The saturation field of a Heisenberg magnet on an infinite decorated chain of four sites per cell

Site i has spin sᵢ and spin vector Sᵢ (ħ = 1). H is the sum of h over all shifts of the site numbers by multiples of 4. When −BΣᵢ Sᵢᶻ is added, the fully polarized state is a ground state exactly when B ≥ B*. Enclose B* for
  (a) h = S₁·S₃ + S₁·S₄ + S₂·S₃ + S₂·S₇ + S₃·S₆ + S₃·S₇ + S₃·S₈ + S₄·S₈, with spin 1/2 on sites 1 and 2; 1 on sites 3 and 4
  (b) h = 3S₁·S₃ + 3S₁·S₄ + 3S₂·S₃ + 3S₂·S₇ + S₃·S₆ + 2S₃·S₇ + S₃·S₈ + S₄·S₈, with spin 1/2 on sites 1, 3 and 4; 3/2 on site 2
  (c) h = 2S₁·S₃ + S₁·S₄ + S₂·S₃ + 2S₂·S₇ + S₃·S₆ + 4S₃·S₇ + S₃·S₈ + 4S₄·S₈, with all spins 5/2
  (d) h = 4S₁·S₃ + S₁·S₄ + 2S₂·S₃ + S₂·S₇ + 4S₃·S₆ + 2S₃·S₇ + 2S₃·S₈ + 2S₄·S₈, with all spins 1/2

Bounds are rounded outwards (lower ones down, upper ones up). Percentages come from the rounded numbers as printed.

(a) Put nᵢ = sᵢ − Sᵢᶻ ≥ 0 and let J be the couplings. Counted from the polarized state, the energy is Σ Jnᵢnⱼ + Σ (B − Σⱼ Jsⱼ)nᵢ plus the transverse exchange. With |A|² = A†A, that exchange is the cross part of W/2, where
  W = (1/4)|4S₁⁺ + S₃⁺|² + (1/4)|4S₁⁺ + S₄⁺|² + (1/4)|4S₂⁺ + S₇⁺|² + (11/28)|S₃⁺ + 2S₈⁺|² + (1/14)|S₃⁺ + 3S₈⁺|² + |S₄⁺ + S₈⁺|² + |S₃⁺ + S₆⁺ + S₇⁺|² + translates.
The rest of W is Σ κᵢSᵢ⁻Sᵢ⁺, and Sᵢ⁻Sᵢ⁺ = nᵢ(2sᵢ + 1 − nᵢ) ≤ 2sᵢnᵢ. Both W and Σ Jnᵢnⱼ are nonnegative and can be dropped. So no number of flips lowers the energy once B ≥ Σⱼ Jsⱼ + κᵢsᵢ at every site:
site | Σⱼ Jsⱼ | κᵢ | field
1 | 2 | 4 + 4 = 8 | 6
2 | 3 | 4 + 1 = 5 | 11/2
3 | 5 | 1/4 + 1/4 + 11/28 + 1/14 + 1 + 1 = 83/28 | 223/28
4 | 7/2 | 1/4 + 11/7 + 9/14 + 1 + 1 = 125/28 | 223/28
So B* ≤ 223/28.

One magnon, made by Σ uᵢSᵢ⁻, lowers the energy if B < Σ Jsᵢsⱼ(uᵢ − uⱼ)²/Σ sᵢuᵢ². With u = (−1, 1, 4, 2), changing sign from cell to cell,
  B* ≥ [(3/2)·5² + 3² + 8² + 6² + 4²]/[1² + 4² + 2²] = 325/42 ≥ 7.7380.

Hence 7.7380 ≤ B* ≤ 7.9643, a gap of 2.9% of the lower bound.

(b) Now
  W = (3/4)|4S₁⁺ + S₃⁺|² + 3|S₁⁺ + S₄⁺|² + (1/4)|4S₂⁺ + S₇⁺|² + (1/4)|S₃⁺ + 4S₈⁺|² + |S₄⁺ + S₈⁺|² + |2S₂⁺ + S₃⁺ + S₇⁺|² + |S₃⁺ + S₆⁺ + S₇⁺|² + translates.
It is enough that B reach these fields:
site | Σⱼ Jsⱼ | κᵢ | field
1 | 3 | 12 + 3 = 15 | 21/2
2 | 7/2 | 4 + 4 + 1 = 9 | 17
3 | 29/2 | 3/4 + 1/4 + 1/4 + 1 + 1 + 1 + 1 = 21/4 | 137/8
4 | 3 | 3 + 4 + 1 + 1 = 9 | 15/2
So B* ≤ 137/8.

With u = (−1, 0, 8, 0), changing sign from cell to cell,
  B* ≥ [(3/4)·9² + (3/4)·1² + (11/2)·8² + (1/2)·16²]/[(1/2)·1² + (1/2)·8²] = 1083/65 ≥ 16.6615.

Hence 16.6615 ≤ B* ≤ 17.125, a gap of 2.8% of the lower bound.

(c) Now
  W = (1/2)|4S₁⁺ + S₃⁺|² + |S₁⁺ + S₄⁺|² + (1/2)|4S₂⁺ + S₇⁺|² + 3|S₃⁺ + S₇⁺|² + (1/4)|S₃⁺ + 4S₈⁺|² + 4|S₄⁺ + S₈⁺|² + |S₃⁺ + S₆⁺ + S₇⁺|² + translates.
It is enough that B reach these fields:
site | Σⱼ Jsⱼ | κᵢ | field
1 | 15/2 | 8 + 1 = 9 | 30
2 | 10 | 8 + 1 = 9 | 65/2
3 | 75/2 | 1/2 + 1/2 + 3 + 3 + 1/4 + 1 + 1 = 37/4 | 485/8
4 | 25 | 1 + 4 + 4 + 4 = 13 | 115/2
So B* ≤ 485/8.

With u = (−1, 1, 8, 2), changing sign from cell to cell,
  B* ≥ [(125/4)·9² + (25/4)·3² + (25/4)·7² + 25·16² + (25/4)·10² + 25·4²]/[5·1² + (5/2)·8² + (5/2)·2²] = 1651/28 ≥ 58.9642.

Hence 58.9642 ≤ B* ≤ 60.625, a gap of 2.8% of the lower bound.

(d) Now
  W = |4S₁⁺ + S₃⁺|² + |S₁⁺ + S₄⁺|² + (1/4)|4S₂⁺ + S₇⁺|² + (1/2)|S₃⁺ + 4S₆⁺|² + (1/2)|S₃⁺ + 4S₈⁺|² + 2|S₄⁺ + S₈⁺|² + 2|S₃⁺ + S₆⁺ + S₇⁺|² + translates.
It is enough that B reach these fields:
site | Σⱼ Jsⱼ | κᵢ | field
1 | 5/2 | 16 + 1 = 17 | 11
2 | 7/2 | 4 + 8 + 2 = 14 | 21/2
3 | 17/2 | 1 + 1/4 + 1/2 + 1/2 + 2 + 2 = 25/4 | 93/8
4 | 7/2 | 1 + 8 + 2 + 2 = 13 | 10
So B* ≤ 93/8.

With u = (−1, 1, 5, 1), changing sign from cell to cell,
  B* ≥ [(11/4)·6² + (3/4)·2² + (1/2)·4² + (1/2)·10²]/[(3/2)·1² + (1/2)·5²] = 80/7 ≥ 11.4285.

Hence 11.4285 ≤ B* ≤ 11.625, a gap of 1.7% of the lower bound.